An electron outside a charged metal sphere

The sphere has radius a = 15 and charge 2, and the electron has ℓ = 2. At height z, with the centrifugal term included, v = 0.25/z − 0.25/(z + 30) − 10.5/(z + 15)² + 2/(z + 15). In atomic units H = −½ d²/dz² + V on the continuum z > 0, with a hard wall at 0 and V = −v. Enclose E, the lowest level.

Bounds are rounded outwards (lower ones down, upper ones up). Gaps and percentages come from the printed numbers.

Near 0, v ≈ 0.25/z + 47/600, and far out v ≈ 2/(z + 15) − 3/(z + 15)² + 1687.5/(z + 15)⁴.

The positive function ψ = z (z + 21)^(3.99) exp(−0.44z) has
  Hψ/ψ = V − 0.0968 + 0.25/z + 1.9456/(z + 21) − 5.96505/(z + 21)².
Interval arithmetic shows that this exceeds −0.0978 everywhere, so by Barta's theorem E does too.
Some values, each from the unrounded v:
z | z·v | V | Hψ/ψ
0.2 | 0.266 | −1.33 | −0.0962
0.5 | 0.289 | −0.577 | −0.0963
1 | 0.326 | −0.326 | −0.0966
3 | 0.463 | −0.154 | −0.0972
4 | 0.525 | −0.131 | −0.0973
5 | 0.583 | −0.117 | −0.0974
8 | 0.734 | −0.0918 | −0.0973
10 | 0.820 | −0.0820 | −0.0972
30 | 1.30 | −0.0434 | −0.0960

Temple's E ≥ ⟨H⟩ − variance/(ρ − ⟨H⟩) needs a floor ρ under all but one level. Counting nodes in a staircase below V gives ρ = −0.056. The trial φ = z (1 + 0.1z)exp(−0.35z) has Hφ = z (−0.01625 − 0.006125z)exp(−0.35z) + (V + 0.25/z)φ, so ⟨H⟩ ≈ 0.03984 − 0.13706 = −0.09722, the first term being kinetic, with variance 9.59e-7. Subtracting 9.59e-7/0.0412 gives E ≥ −0.09725.

Lehmann's and Ritz's bounds from z (1 + (α − 0.25)z)exp(−αz), with a geometric sequence of α chosen afresh in each row. The moments (uncertified) are Ritz's, and the variance is that of the mixture with the highest Temple bound. Gaps are relative to the binding at the best upper bound.
functions | first α | ratio | ⟨z⟩ | ⟨v⟩ | variance | lower | upper | gap/binding | seconds, given the α
1 | 0.35 | – | 5.20 | 0.137 | 9.6e-7 | −0.097244 | −0.097220 | 2.5e-4 | 0.01
2 | 0.39 | 1.2 | 5.09 | 0.138 | 1.9e-7 | −0.0972404 | −0.0972377 | 2.8e-5 | 0.01
3 | 0.39 | 1.2 | 5.11 | 0.138 | 8.5e-10 | −0.097238740 | −0.097238719 | 2.2e-7 | 0.01

So −0.097238740 ≤ E ≤ −0.097238719. Half of the variance comes from z < 12 with one function, and from z < 10 with 3. Relative to the binding energy, the earlier lower bound falls short of the best upper one by 0.58% (Barta). The state is bound by about 2650 meV, 0.27 nm above the wall on average.

Varying a:
a | lower | upper
5.25 | −0.158913 | −0.158912
10.5 | −0.116082 | −0.116081
15 | −0.097239 | −0.097238
21 | −0.082269 | −0.082268
42 | −0.059823 | −0.059822